Electrons at fillings 1/4, 3/8 and 5/7 of graphene's N = 3 Landau level, with Rytova–Keldysh screening

Spin-polarized electrons on the infinite plane are confined to graphene's N = 3 Landau level, with ν particles per flux quantum. Lengths are in magnetic lengths ℓ, and energies in e²/ℓ. The sheet is polarizable, with screening length 1. The pair potential is v(r) = ∫₀^∞ exp(−z) dz/√(r² + z²), with transform v̂(k) = 2π/(k(1 + k)). The level's form factor is F = 1 − (5/4)x + (1/4)x² − (1/96)x³, with x = k². We bound ε, the least interaction energy per particle less the uniform mean field, in this projected model.

Bounds are rounded outwards: lower ones and their terms down, and upper ones (the trial states' energies) up. Gaps and percentages come from the printed numbers.

The guiding centres Rⱼ have a structure factor s = ⟨|Σⱼ exp(ik·Rⱼ)|²⟩/N ≥ 0, averaged over angles and without the mean density's peak. Write x = k² and [f] = ∫s f exp(−x/2) dx. A particle has on average aₘ = 2ν − 2(−1)ᵐ + [Lₘ] ≥ 0 partners of relative angular momentum m, with Laguerre's Lₘ(x). The statistics make aₘ = 0 for even m. Pairs of holes can't be negative in number either, so aₘ ≥ 8 − 4/ν for odd m. With U = (1 − (5/4)x + (1/4)x² − (1/96)x³)² v̂/(4π), ε = ε₀ + [U]/2, where ε₀ = −½∫U exp(−x/2) dx = −0.213191, rounded down. Since s ≥ 0, any W ≤ U has [W] ≤ [U]. A certificate is a W whose moment the constraints bound from below. Interval arithmetic proves each inequality for all x > 0.

Those are the pair constraints. For three-fermion operators O, ⟨O†O + OO†⟩ ≥ 0 gives matrix conditions on the same unknowns. T2 is for a pair with odd m and a hole with angular momentum j about it, up to some m + j. Its diagonal is aₘ/4 + [ψ] ≥ 1, where ψ = 2(i!/(i + l)!) xˡ Lᵢ⁽ˡ⁾(x)² exp(−x/2), i = min(m, j) and l = |m − j|. T1 is for three particles, up to some total angular momentum, and starts with 3a₁ + a₃ ≥ 16 − 16/(3ν).

ν = 1/4.
W = 0.0224L₀ + 0.0073L₂ + 0.0071L₃ + 0.0118L₄ + 0.011L₅ + 0.006L₆ + 0.0017L₇ = 0.0673 − 0.186x + 0.3351x²/2 − 0.3438x³/6 + 0.2163x⁴/24 − 0.0827x⁵/120 + 0.0179x⁶/720 − 0.0017x⁷/5040 ≤ U

x | 0.5 | 1 | 2 | 4.6 | 7 | 10.4 | 15
U | 0.07881 | 0.00003 | 0.04983 | 0.01665 | 0.04455 | 0.4051 | 0.2962
W | 0.00957 | −0.00010 | 0.03079 | 0.01643 | 0.02464 | 0.4048 | 0.06288

So [W] = 0.0554 − 0.1346ν + 0.0071a₃ + 0.011a₅ + 0.0017a₇, and ε ≥ −0.21320 + 0.01087 = −0.20233.

ν = 3/8. Use T2 for m = 3 and j = 2, with ψ = (2/3)x(3 − 3x + (1/2)x²)² exp(−x/2). The optimum with pair constraints alone violates it, with a₃/4 + [ψ] = 0.879.
W = 0.01167L₀ + 0.00228L₂ + 0.00639L₃ + 0.0076L₄ + 0.00531L₅ + 0.00241L₆ + 0.00029L₇ + 0.0134ψ = 0.03595 − 0.09717x + 0.16239x²/2 − 0.14824x³/6 + 0.08045x⁴/24 − 0.02586x⁵/120 + 0.00444x⁶/720 − 0.00029x⁷/5040 + 0.0134ψ ≤ U

x | 0.5 | 1 | 2 | 4 | 5.4 | 7.9 | 10 | 15
U | 0.07881 | 0.00003 | 0.04983 | 0.03704 | 0.00065 | 0.1183 | 0.3611 | 0.2962
W | 0.01396 | −0.00023 | 0.02243 | 0.03178 | 0.00063 | 0.1182 | 0.3576 | 0.2955

So [W] = 0.03734 − 0.0719ν + 0.00304a₃ + 0.00531a₅ + 0.00029a₇ + 0.0134(a₃/4 + [ψ] − 1), and ε ≥ −0.21320 + 0.00518 = −0.20802.

ν = 5/7.
W = 0.0205L₀ + 0.0071L₂ + 0.0063L₃ + 0.0107L₄ + 0.01L₅ + 0.0054L₆ + 0.0014L₇ = 0.0614 − 0.1681x + 0.3006x²/2 − 0.3061x³/6 + 0.1907x⁴/24 − 0.0718x⁵/120 + 0.0152x⁶/720 − 0.0014x⁷/5040 ≤ U

x | 0.5 | 1 | 2 | 4.9 | 7 | 10.8 | 15
U | 0.07881 | 0.00003 | 0.04983 | 0.00851 | 0.04455 | 0.4443 | 0.2962
W | 0.00903 | −0.00005 | 0.02757 | 0.00819 | 0.02738 | 0.4381 | 0.08240

So [W] ≥ 0.00676 + 0.0063(a₃ − 12/5) + 0.01(a₅ − 12/5) + 0.0014(a₇ − 12/5), and ε ≥ −0.21320 + 0.00338 = −0.20982.

Upper bounds come from Hartree–Fock states. Uniform occupation gives νε₀, and each density wave adds its direct energy less its exchange.

State | ν = 1/4 | ν = 3/8 | ν = 5/7
uniform occupation | −0.0532 | −0.0799 | −0.1522
stripes | −0.1749 (period 6.6) | −0.1867 (period 6.6) | −0.1995 (period 6.6)
triangular Wigner crystal | −0.1739 | −0.1761 | −0.1970 (of holes)
triangular crystal of 2-particle bubbles | −0.1876 | −0.1859 | −0.2032 (of holes)
triangular crystal of 3-particle bubbles | −0.1745 | −0.1916 | −0.2013 (of holes)
triangular crystal of 4-particle bubbles | −0.1465 | −0.1856 | −0.1932 (of holes)
triangular crystal of 5-particle bubbles | −0.1128 | −0.1729 | −0.1825 (of holes)

Optimized lower bounds follow, first from the pair constraints up to a given m, and last with one group of them left out.

Constraints | ν = 1/4 | ν = 3/8 | ν = 5/7 | Time
s ≥ 0 alone | −0.2132 | −0.2132 | −0.2132 | –
m ≤ 1 | −0.2132 | −0.2132 | −0.2132 | 0.1 s
m ≤ 3 | −0.2132 | −0.2132 | −0.2132 | 0.1 s
m ≤ 5 | −0.2102 | −0.2117 | −0.2122 | 0.06 s
m ≤ 7 | −0.2023 | −0.2087 | −0.2098 | 0.07 s
m ≤ 11 | −0.2013 | −0.2084 | −0.2095 | 0.1 s
m ≤ 15 | −0.2012 | −0.2083 | −0.2095 | 0.2 s
m ≤ 19 | −0.2012 | −0.2083 | −0.2095 | 0.2 s
pairs and T1 to 15 | −0.2012 | −0.2069 | −0.2095 | 0.3 s
pairs and T2 to 4 | −0.2012 | −0.2077 | −0.2095 | 0.2 s
pairs and T2 to 10 | −0.2004 | −0.2037 | −0.2087 | 0.7 s
pairs and T1 to 15 and T2 to 16 | −0.1998 | −0.2030 | −0.2084 | 1.9 s
m ≤ 19 without the statistics' zeros | −0.2013 | −0.2087 | −0.2096 | –
m ≤ 19 without aₘ ≥ 0 | −0.2130 | −0.2130 | −0.2095 | –
m ≤ 19 without hole pairs | – | – | −0.2131 | –

With gaps relative to the best trial state's gain over uniform occupation:
At ν = 1/4, −0.1998 ≤ ε ≤ −0.1876 (9.1%); T1 and T2 close 10% of the gap that pairs leave.
At ν = 3/8, −0.2030 ≤ ε ≤ −0.1916 (10%); T1 and T2 close 32% of the gap that pairs leave.
At ν = 5/7, −0.2084 ≤ ε ≤ −0.2032 (10%); T1 and T2 close 17% of the gap that pairs leave.

The first amplitudes at the relaxations' optima are uncertified, and 0 means under 0.0005.

m | 1 | 3 | 5 | 7
pseudopotential Vₘ | 0.306 | 0.268 | 0.237 | 0.198
ν = 1/4: aₘ with pair constraints | 0.91 | 0 | 0 | 0
with T1 and T2 | 0.90 | 0 | 0 | 0
in the best trial state | 1.00 | 0.05 | 0.28 | 0.75
ν = 3/8: aₘ with pair constraints | 1.90 | 0.11 | 0 | 1.06
with T1 and T2 | 1.54 | 0.59 | 0.21 | 1.82
in the best trial state | 1.52 | 0.75 | 0.79 | 1.30
ν = 5/7: aₘ with pair constraints | 2.88 | 2.40 | 2.40 | 2.40
with T1 and T2 | 2.88 | 2.41 | 2.40 | 2.68
in the best trial state | 2.80 | 2.46 | 2.64 | 2.87